Error bounds on the dipole moment μ_z of triplet CrO₂

CrO₂ lies in the yz plane, with z pointing from Cr along the bisector of its two equal bonds. It has Cr–O = 1.58 Å and ∠OCrO = 130°. Ĥ is the Coulomb Hamiltonian of 8 electrons (32 more are frozen) in 9 orbitals: 9a₁² 3b₁² 6b₂² 4b₁¹ 10a₁¹ of Hartree–Fock (ROHF) in def2-TZVP, and the 4 virtual combinations closest to the MINAO space. Its rounded integrals define a finite-basis problem, not the continuum one. Energies are in mEh, with totals counted from E(ROHF) = −1192.929 Eh. The spin-averaged Fock levels are 9a₁ −473 (95% on O), 3b₁ −467 (95% on O), 6b₂ −453 (99% on O), 4b₁ −216 (96% on Cr), 10a₁ −215 (96% on Cr), 11a₁ 9 (91% on Cr), 2a₂ 121 (70% on Cr), 7b₂ 165 (62% on Cr) and 12a₁ 271 (71% on Cr). Percentages are uncertified weights of orbitals on sets of like atoms and, below, of vectors in excitations i → a of the ROHF determinant (only the largest are listed).

ψ is the lowest of 1900 ³B₁ states (in C₂v), and A is the dipole moment μ_z, Σqz over all charges q, about the centre of nuclear charge (in D). Operators are projected on these states. Enclose ⟨A⟩ in ψ from the means E, a and standard deviations σ, Δ of Ĥ, A in trial states φ: Ritz vectors in the Hartree–Fock determinant's Krylov spaces. A sharp floor under the second level may be used. Bounds are rounded outwards. Widths are taken from the printed bounds; other table entries, intermediate steps and diagnostics use unrounded values.

As an exception, ratios quoted in the text come from the printed numbers. Bounds on sin θ are rounded up, and the worst-case cos θ down.

The one-electron matrix of A has the rounded eigenvalues −2, −1.92, −1.72, 0.38 (×2), 0.42, 1.24, 1.47, 2.34, and the frozen electrons add 2.44. Filling the unrounded ones from either end with 5 up spins and 3 down spins gives A₋ = −8.1 ≤ A ≤ A₊ = 13.4. Shell by shell, ROHF gives 2.441 (frozen electrons) − 2×1.766 (9a₁) − 2×1.695 (3b₁) − 2×1.857 (6b₂) + 1.445 (4b₁) + 1.290 (10a₁) ≈ −5.46. The determinant's Δ² = 2×0.688² (9a₁ → 11a₁) + 2×0.380² (6b₂ → 7b₂) + 0.465² (9a₁ → 10a₁) + 2×0.299² (9a₁ → 12a₁) + 0.420² (10a₁ → 11a₁) + 0.254² (3b₁ → 4b₁) + … ≈ 1.38², and its σ² = 252² is 25% 9a₁ 3b₁ → 2a₂ 7b₂, 16% 9a₁ 6b₂ → 7b₂ 12a₁ and 15% 3b₁ 6b₂ → 2a₂ 12a₁. The second ³B₁ level (62% 10a₁ → 11a₁), rounded down, is β = 43. A verified Cholesky factorization of Ĥ − β plus a rank-one term proves that only ψ lies below it (this step needs the whole matrix, and is not timed below).

Write ψ = φ cos θ + χ sin θ, with χ ⊥ φ. Any admixture of levels above β adds to the spread of φ's energy, so (Temple, Eckart) tan θ ≤ σ/(β − E), which for Krylov 2 is 82.10/(43 + 45.4): at worst, sin θ = 0.681 and cos θ = 0.7322. If B ⪰ 0 has mean b in φ, Cauchy–Schwarz gives ⟨B⟩ ≥ ⟨ψ|B|φ⟩²/b ≥ (b cos θ − Δ sin θ)²/b for a positive bracket (Weinhold). Here a = −5.32 and Δ = 1.559. For B = A + 8.1 the bracket is 2.78×0.7322 − 1.559×0.681 = 0.97, so ⟨A⟩ ≥ −8.1 + 0.97²/2.78 ≈ −7.8. For B = 13.4 − A the bracket is 18.72×0.7322 − 1.559×0.681 = 12.65, so ⟨A⟩ ≤ 13.4 − 12.65²/18.72 ≈ 4.9.

The same steps for each trial state, with the milliseconds taken to find it, give:
φ | dimension | ms | E | σ | a | Δ | sin θ ≤ | lower | upper
ROHF | 1 | <0.1 | 0.0 | 252 | −5.46 | 1.38 | 0.986 | A₋ | 13.3
Krylov 2 | 2 | 4 | −45.4 | 82.1 | −5.32 | 1.56 | 0.681 | −7.8 | 4.9
Krylov 4 | 4 | 6 | −49.0 | 35.7 | −5.28 | 1.60 | 0.362 | −6.7 | −1.7
Krylov 6 | 6 | 8 | −49.9 | 17.4 | −5.27 | 1.61 | 0.185 | −6.0 | −4.0
Krylov 8 | 8 | 11 | −50.1 | 11.3 | −5.27 | 1.60 | 0.121 | −5.7 | −4.6
Krylov 12 | 12 | 15 | −50.2 | 3.63 | −5.29 | 1.58 | 0.0390 | −5.42 | −5.13
Krylov 16 | 16 | 19 | −50.2 | 1.96 | −5.30 | 1.57 | 0.0210 | −5.37 | −5.22
Krylov 24 | 24 | 28 | −50.2 | 0.0909 | −5.2986 | 1.57 | 0.000975 | −5.3017 | −5.2954

The ROHF value, −5.45899, is first excluded by Krylov 12, and Krylov 24 proves that correlation in this space raises ⟨A⟩ by 0.1572 to 0.1636 D. ⟨A⟩ is negative, as Krylov 4 is the first to prove. The width at Krylov 24 is 3.9% of 0.161, the distance from ROHF's −5.459 to the uncertified true −5.298.

Diagonalization (uncertified) gives E₀ = −50.23 and ⟨A⟩ = −5.29848, and locates the slack. For some of the trial states, the table compares the bound on sin θ that an exact E₀ would allow with the true value, and then shows what the error χ is made of and how much it changes ⟨A⟩:
φ | E − E₀ | Eckart's √((E − E₀)/(β − E₀)) | true sin θ | χ | unsigned cosine of χ and (A − a)φ | linear term, sin 2θ ⟨χ, Aφ⟩ | ⟨A⟩ − a
Krylov 2 | 4.8 | 0.23 | 0.11 | 60% singles | 0.0087 | 0.0029 | 0.025
Krylov 4 | 1.2 | 0.12 | 0.070 | 75% singles | 0.12 | −0.026 | −0.018
Krylov 6 | 0.36 | 0.063 | 0.044 | 85% singles | 0.23 | −0.034 | −0.030
Krylov 8 | 0.15 | 0.040 | 0.032 | 91% singles | 0.27 | −0.028 | −0.027
Krylov 12 | 0.032 | 0.019 | 0.016 | 89% singles | 0.23 | −0.011 | −0.011

At Krylov 4, the bound on sin θ is 5.2 times the truth: it allows for an error only 93.2 above E₀, while the root-mean-square excitation is 508.

With Krylov 24's sin θ ≤ 0.000975, other observables are bounded too:
observable | range | ROHF | a | Δ | lower | upper
number of promoted electrons, the total occupation of the orbitals that ROHF leaves empty | [0, 7] | 0 | 0.0912 | 0.415 | 0.0904 | 0.0921
inverse-distance sum at O, Σ1/r over the active electrons, with r measured from the O nucleus, averaged over the 2 such atoms (in a₀⁻¹) | [2.73, 4.47] | 4.147 | 4.13213 | 0.0930 | 4.13194 | 4.13232

Varying Cr–O, with new orbitals, Krylov 24 gives:
Cr–O | β − E | σ | sin θ ≤ | range | a | Δ | lower | upper
1.40 Å | 102 | 0.0274 | 0.000270 | [−7.5, 12.7] | −4.5556 | 1.57 | −4.5565 | −4.5547
1.58 Å | 93 | 0.0909 | 0.000975 | [−8.1, 13.4] | −5.2986 | 1.57 | −5.3017 | −5.2954
1.70 Å | 81 | 0.310 | 0.00385 | [−8.7, 13.7] | −5.506 | 1.79 | −5.520 | −5.491
1.90 Å | 50 | 1.46 | 0.0291 | [−9.5, 15.1] | −5.55 | 2.03 | −5.68 | −5.41

So ⟨A⟩ falls at each step up to 1.70 Å.